Frustrating spins 1/2 on a square with coupled diagonals

All 4 sites have spin s = 1/2. H = Σ J Sᵢ·Sⱼ over 6 bonds:
J = 2 on 1–2, 1–4
J = 1 on 1–3
J = x on 2–3, 2–4, 3–4
As x rises from 0, bound the first point x* at which the ground state's total spin changes.

Bounds are rounded outwards (lower ones down, upper ones up), and the intercepts and slopes of the states' lines are rounded up. Percentages come from the printed bounds.

Write H = A + xB. For x ≤ 0, Lieb–Mattis applies to the sublattices {1} and {2,3,4}, of spins 1/2 and 3×1/2 = 3/2, so S = 1. Let E be the lowest energy with S = 1, and F that of the other 2 sectors. Certified diagonalization (<0.1 s) gives, at x = 0:
S | multiplets | energy ≥ | slope ⟨B⟩ ≤
0 | 2 | −1.751 | −0.749
1 | 3 | −2.165 | 0.708
2 | 1 | 1.249 | 0.751

Split B into solvable pieces, with S(…) summing spins:
  0.5 S(2,3,4)² ≥ 0.5×(1/2)×(3/2) = 0.375
Subtract the squares' s(s+1) terms, 1.5×0.75 = 1.125. So B ≥ 0.375 − 1.125 = −0.75. By Weyl, F ≥ −1.751 − 0.75x while E's state at x = 0 gives E ≤ −2.164 + 0.708x, so x* ≥ 0.413/1.458 ≥ 0.283.

E and F are concave, so they lie above their chords and below their states' lines ⟨A⟩ + x⟨B⟩. The spin holds while one of E's lines is under F's chords, and has changed once one of F's lines is under E's chords. A coarse scan first finds the spin changed at x = 0.5, so start there.
x = 0.5: E ≥ −1.819 with line −2.154 + 0.673x, and F ≥ −2.126 (S = 0) with line −1.749 − 0.749x.
  −2.164 + 0.708x minus F's chord is −0.413 at 0 and 0.316 at 0.5, so x* ≥ 0.5×0.413/0.729 ≥ 0.2832.
  S = 0's line from x = 0, −1.749 − 0.749x, minus E's chord is 0.416 at 0 and −0.3045 at 0.5, so x* ≤ 0.5×0.416/0.7205 ≤ 0.2887.
x = 0.285: E ≥ −1.9648 with line −2.1617 + 0.6913x, and F ≥ −1.9638 (S = 0) with line −1.7499 − 0.7499x.
  [0, 0.285] is safe: at worst, at 0.285, −1.9646 < −1.9638.
  −2.1617 + 0.6913x minus F's chord is −0.0008795 at 0.285 and 0.30995 at 0.5, so x* ≥ 0.285 + 0.215×0.0008795/0.3108295 ≥ 0.2856.
  −1.7499 − 0.7499x minus E's chord is 0.0011785 at 0.285 and −0.30585 at 0.5, so x* ≤ 0.285 + 0.215×0.0011785/0.3070285 ≤ 0.2859.

So 0.2856 ≤ x* ≤ 0.2859. The width is 0.11% of the lower end, and Weyl's bound reached 99.1% of that end. To first order in x, S = 0 would cross at (−1.751 + 2.165)/(0.708 + 0.749) ≈ 0.284. Classical spins start to cant near 0.400. Further diagonalization finds a ground state with S = 0 at x = 0.287, 0.5, 1, 1.5, 2, 3, 5 and 10.